Inner projections for two particles on a 3-sphere, with inverse-quartic repulsion

Two spin-½ fermions on the surface of a 3-sphere in ℝ⁴ have H = −½(∇₁² + ∇₂²) + V, with V = 20/r⁴ along the chord r, for unit radius. E is the lowest level of symmetry ¹P°, whose states are functions of r times z₁ + z₂.

Bounds are rounded outwards (lower ones down, upper ones up). Gaps come from the printed numbers.

Write the state as f(r) times the free state with orbital momenta 0 and 1. On f, H = 3/2 + K + V, and means ⟨…⟩ have the weight r²(4 − r²)^(3/2) on [0, 2]. Here Krᵏ = ¼k(k + 6) rᵏ − k(k + 1) rᵏ⁻², so Kr = −2/r + (7/4)r and Kr² = −6 + 4r². Its levels are 0, 4, 10, 18, … ⟨Krᵏ⟩ = 0 and ⟨r⟩ = μ = (128/35)/π ≈ 1.164105 give ⟨r⁻¹⟩ = (7/8)μ, ⟨r²⟩ = 3/2, ⟨r³⟩ = (16/9)μ, ⟨r⁴⟩ = 3, ⟨r⁵⟩ = (128/33)μ, ⟨r⁶⟩ = 7, ⟨r⁷⟩ = (4096/429)μ and ⟨r⁸⟩ = 18.

Schwarz's inequality gives V ≥ |g⟩⟨g|/⟨g²/V⟩ for any g. Choosing g = (K − ε)f makes this weaker repulsion solvable: it lifts as many of K's levels above ε as the quadratic form G = ⟨fg⟩ + ⟨g²/V⟩ has negative directions. Try f = 1, with Kf = 0 and 1/V = r⁴/20:
⟨r⁴f²⟩ = ⟨r⁴⟩ = 3.
So G = (3/20)ε² − ε, negative from 0 to 6.667. K's next level is 4, so this proves only E − 3/2 ≥ 4.

At ε = 5.439, two levels must be lifted:
f = 1 − 0.089r − 0.36r²
g = 0.178/r − 3.279 + 0.328321r + 0.51804r²
⟨fg⟩ ≈ −0.8618
⟨g²/V⟩ ≈ 0.3467;
f = 1 − 4.5r + 3.9r²
g = 9/r − 28.839 + 16.6005r − 5.6121r²
⟨fg⟩ ≈ ⟨9/r − 69.339 + 181.476r − 192.78645r² + 89.9964r³ − 21.88719r⁴⟩ ≈ −17.5065
⟨g²/V⟩ ≈ ⟨4.05r² − 25.9551r³ + 56.524846r⁴ − 52.925072r⁵ + 29.963565r⁶ − 9.3163666r⁷ + 1.5747833r⁸⟩ ≈ 17.5047.
G ≈ [[−0.5151, −0.00158], [−0.00158, −0.0018]] is negative definite, so E − 3/2 ≥ 5.439. Bazley's projection on 1, 2, 4, 8 and 16 of K's eigenfunctions gives 4.000, 5.282, 5.5226, 5.523934 and 5.523992078.

Building f from the first n of 1, r, r², …, with Rayleigh–Ritz in r, r², r³, …, encloses E − 3/2. Gaps are relative to V's shift of this level, about 5.52.
n | lower | upper | gap | time
2 | 3.99 | 6.67 | 49% | 10 ms
3 | 5.43 | 5.55 | 2.2% | 20 ms
4 | 5.520 | 5.535 | 0.27% | 20 ms
6 | 5.52366 | 5.52433 | 0.012% | 30 ms
8 | 5.523983 | 5.524001 | 0.00033% | 30 ms
12 | 5.52399195 | 5.52399232 | 6.7×10⁻⁶% | 70 ms
16 | 5.5239921413 | 5.5239921482 | 1.3×10⁻⁷% | 0.11 s
So 7.0239921413 ≤ E ≤ 7.0239921482.